Five strictly correlated dipoles in a row of two model atoms

On a continuous line, the density ρ is a sum of normalized peaks, with weights 3.1 for exp(−|x|) and 1.9 for exp(−1.5|x − 2|). Pairs at distance d repel with w = 1/d³. V is the least mean repulsion of any plan, a joint distribution of the five positions with density ρ.

Bounds on the repulsion are rounded outwards (lower ones down, upper ones up), but the terms of a sum to the nearest. Gaps come from the printed numbers.

Let N(x) be the mean number to the left of x. For falling, convex w, Seidl's plan is optimal (Colombo, De Pascale and Di Marino): draw t uniformly from (0, 1), and put the dipoles where N(x) = t, t + 1, t + 2, t + 3 and t + 4. It keeps the count in every interval as steady as whole numbers allow. Here the dipoles' territories meet at x = −0.46, 0.28, 1.29 and 2.11.

To bound its energy, cut t into K equal slices. Since w is convex, a pair's mean repulsion in a slice is at least w at its mean distance (Jensen), and at most the chord of w there, drawn across all distances that the positions' ranges allow (w at the least, if they are unbounded). For K = 5, with the chords from unrounded positions:
t | ranges of the positions | mean positions | repulsion ≥ | ≤
0 to 0.2 | −∞ to −2.06, −0.46 to −0.28, 0.28 to 0.45, 1.29 to 1.50, 2.11 to 2.26 | −3.055, −0.369, 0.361, 1.395, 2.182 | 0.0516 + 0.0251 + 0.0113 + 0.0070 + 2.5706 + 0.1822 + 0.0602 + 0.9046 + 0.1656 + 2.0515 ≥ 6.02 | 8.25
0.2 to 0.4 | −2.06 to −1.37, −0.28 to −0.13, 0.45 to 0.63, 1.50 to 1.68, 2.26 to 2.47 | −1.6746, −0.2041, 0.5380, 1.5912, 2.3625 | 0.314 + 0.092 + 0.029 + 0.015 + 2.447 + 0.173 + 0.059 + 0.856 + 0.165 + 2.179 ≥ 6.32 | 8.55
0.4 to 0.6 | −1.37 to −0.97, −0.13 to 0.00, 0.63 to 0.84, 1.68 to 1.84, 2.47 to 2.76 | −1.155, −0.063, 0.737, 1.762, 2.607 | 0.768 + 0.148 + 0.040 + 0.019 + 1.953 + 0.165 + 0.053 + 0.929 + 0.153 + 1.657 ≥ 5.88 | 7.85
0.6 to 0.8 | −0.97 to −0.68, 0.00 to 0.13, 0.84 to 1.07, 1.84 to 1.98, 2.76 to 3.27 | −0.818, 0.066, 0.953, 1.909, 2.987 | 1.4476 + 0.1800 + 0.0493 + 0.0182 + 1.4329 + 0.1597 + 0.0401 + 1.1445 + 0.1188 + 0.7983 ≥ 5.38 | 7.11
0.8 to 1 | −0.68 to −0.46, 0.13 to 0.28, 1.07 to 1.29, 1.98 to 2.11, 3.27 to ∞ | −0.57, 0.20, 1.18, 2.04, 4.04 | 2.190 + 0.187 + 0.056 + 0.010 + 1.062 + 0.161 + 0.018 + 1.572 + 0.043 + 0.125 ≥ 5.42 | 7.60

Averaging over the slices, with the last upper bound standing for V in gap/V:
K | V ≥ | V ≤ | gap/V | time
1 | 4.41 | no bound | – | 0.01 s
2 | 5.48 | 31.29 | 439% | 0.01 s
5 | 5.804 | 7.872 | 35% | 0.03 s
20 | 5.870 | 5.988 | 2.0% | 0.09 s
100 | 5.8747 | 5.8796 | 0.083% | 0.4 s
500 | 5.874975 | 5.875180 | 0.0035% | 2 s

The dual certificate is the Kantorovich potential u, whose slope at x is the leftward force from the other dipoles when one is at x. With u(−∞) = 0, uncertified and from unrounded positions:
x | ρ | N(x) | the others | u′ | u
−5 | 0.010 | 0.010 | −0.5, 0.3, 1.3, 2.1 | 0.01 | 0.02
−4 | 0.029 | 0.029 | −0.4, 0.3, 1.3, 2.1 | 0.03 | 0.05
−3 | 0.078 | 0.078 | −0.4, 0.3, 1.4, 2.2 | 0.10 | 0.11
−2 | 0.21 | 0.212 | −0.3, 0.5, 1.5, 2.3 | 0.45 | 0.33
−1 | 0.59 | 0.581 | 0.0, 0.8, 1.8, 2.7 | 3.46 | 1.73
0 | 1.6 | 1.597 | −1.0, 0.8, 1.8, 2.8 | 2.99 | 9.44
1 | 0.89 | 2.742 | −0.8, 0.1, 1.9, 3.1 | −0.70 | 4.83
2 | 1.6 | 3.840 | −0.6, 0.2, 1.1, 3.4 | −4.43 | 7.49
3 | 0.40 | 4.711 | −0.8, 0.1, 1.0, 1.9 | −2.41 | 1.14
4 | 0.099 | 4.924 | −0.5, 0.2, 1.2, 2.1 | −0.28 | 0.22
5 | 0.026 | 4.979 | −0.5, 0.3, 1.3, 2.1 | −0.07 | 0.08

Moving the peaks, with their shapes fixed (K = 200):
centres | V ≥ | V ≤
0, 1 | 14.1702 | 14.1727
0, 1.5 | 8.7470 | 8.7487
0, 3 | 3.60871 | 3.60963
0, 4 | 2.95291 | 2.95374